Barta's bound for the Heisenberg model on a 3×5 grid

For 15 spins 1/2, H = Σ Sᵢ·Sⱼ over 22 bonds: the path 1–2–…–5, the path 6–7–…–10, the path 11–12–…–15, 1–6, 2–7, 3–8, 4–9, 5–10, 6–11, 7–12, 8–13, 9–14, 10–15. Bound the lowest energy E with total Sᶻ = 1/2, and the step from E to the lowest energy with Sᶻ = 3/2.

Bounds are rounded outwards (lower ones down, upper ones up) unless marked “about”. Errors and the step's range come from the printed bounds.

Rotating the sublattice {2,4,6,8,10,12,14} by π about z (Marshall) makes every exchange element −1/2, so E ≥ min Hψ/ψ for any ψ > 0 on the 6435 configurations with 7 spins down. By Lieb–Mattis the ground state has spin (8 − 7)/2 = 1/2, so E is its energy. If a counts antiparallel bonds, ψ = 1 has Hψ/ψ = 5.5 − a. As a is at most 22 and averages 22×2×7×8/(15×14) = 176/15, −16.5 ≤ E ≤ −6.233.

Take ψ = tᵃ with t = 1.28. Exchanging an antiparallel bond's spins adds −½t^(the change in a) to the diagonal energy. The worst configuration at each a:
a | configurations | down spins of the worst | Hψ/ψ
22 | 1 | {2,4,6,8,10,12,14} | −5.5 − ½(8t⁻³ + 4t⁻⁴ + 8t⁻⁵ + 2t⁻⁶) ≥ −9.544
20 | 4 | {1,3,5,7,9,11,13} | −4.5 − ½(t⁻¹ + t⁻² + 7t⁻³ + 3t⁻⁴ + 6t⁻⁵ + 2t⁻⁶) ≥ −8.525
19 | 14 | {1,4,7,8,10,11,14} | −4 − ½(6t⁻¹ + 2t⁻² + 7t⁻³ + t⁻⁴ + 3t⁻⁵) ≥ −9.246
18 | 26 | {2,4,7,8,10,11,14} | −3.5 − ½(3t + 3t⁻¹ + 2t⁻² + 5t⁻³ + 2t⁻⁴ + 3t⁻⁵) ≥ −9.204
17 | 82 | {2,3,4,6,10,12,14} | −3 − ½(t⁵ + 4t⁻¹ + 2t⁻² + 10t⁻³) ≥ −9.276
16 | 171 | {2,4,6,7,10,12,14} | −2.5 − ½(t⁶ + 2 + 4t⁻¹ + 2t⁻² + 7t⁻³) ≥ −9.541
15 | 352 | {1,5,7,8,9,11,14} | −2 − ½(t³ + 4t + 1 + 6t⁻¹ + 3t⁻³) ≥ −9.168
14 | 653 | {1,3,5,8,11,13,15} | −1.5 − ½(2t⁴ + 4 + 8t⁻¹) ≥ −9.310
13 | 942 | {1,3,8,9,10,11,13} | −1 − ½(t⁶ + 4t + 4 + 4t⁻¹) ≥ −9.322
12 | 1176 | {4,6…10,12} | −0.5 − ½(2t⁵ + 4t + 2 + 4t⁻¹) ≥ −9.059
11 | 1186 | {1,4,6…10} | −½(t⁵ + 3t³ + 4t + 1 + 2t⁻¹) ≥ −8.705
10 | 886 | {1,4,6,9,10,11,14} | 0.5 − ½(t⁶ + t⁵ + 2t³ + 2t² + 4t⁻¹) ≥ −8.716
9 | 526 | {1,4,5,6,9,11,14} | 1 − ½(t⁵ + 2t⁴ + 2t³ + t² + 3t) ≥ −8.239
8 | 276 | {2,3,5,7,8,12,13} | 1.5 − ½(t⁶ + t⁵ + t⁴ + 2t³ + t² + t + t⁻¹) ≥ −7.707
7 | 88 | {1,4,5,6,9,10,11} | 2 − ½(t⁵ + 2t⁴ + 4t³) ≥ −6.597
6 | 38 | {1…6,11} | 2.5 − ½(2t⁵ + 4t³) ≥ −5.131
5 | 10 | {1,2,5,6,7,11,12} | 3 − ½(t⁶ + 2t⁴ + 2t) ≥ −3.164
4 | 4 | {1,2,3,6,7,11,12} | 3.5 − ½(2t⁴ + t² + t) ≥ −0.644
So E ≥ −9.544. Raising t worsens the row a = 16, and lowering it a = 22. Numerically, those values of a hold 13% and 12% of the true state's weight.

For comparison, H is the sum of the stars of 3 and 4 bonds around {2,4,6,8,10,12,14}, with the minima −(3 + 2)/4 and −(4 + 2)/4, so E ≥ −6×1.25 − 1.5 = −9.

The eigenvector certifies −8.38763 ≤ E ≤ −8.38762. Barta's and Rayleigh's bounds, each optimized, with parameters counted after symmetry and errors relative to that upper end:
  tᵃ (1 parameter): −9.542 (14%) and −8.020 (4.4%)
  a factor per bond and site (12 parameters, 0.1 s): −9.026 (7.6%) and −8.135 (3.0%)
  + pairs at distance 2 (23 parameters, 0.2 s): −8.909 (6.2%) and −8.259 (1.5%)
  + all pairs (33 parameters, 0.5 s): −8.757 (4.4%) and −8.318 (0.83%)
Rayleigh's best t is about 1.401, and at its unrounded value Barta's bound is about −12.1.

With 6 spins down, such functions give [−8.065, −7.606]. So by them alone the step lies between −8.065 + 8.318 = 0.253 and −7.606 + 8.757 = 1.151. That sector's eigenvector certifies [−7.63535, −7.63534], and the two eigenvectors narrow the difference to [0.75227, 0.75229].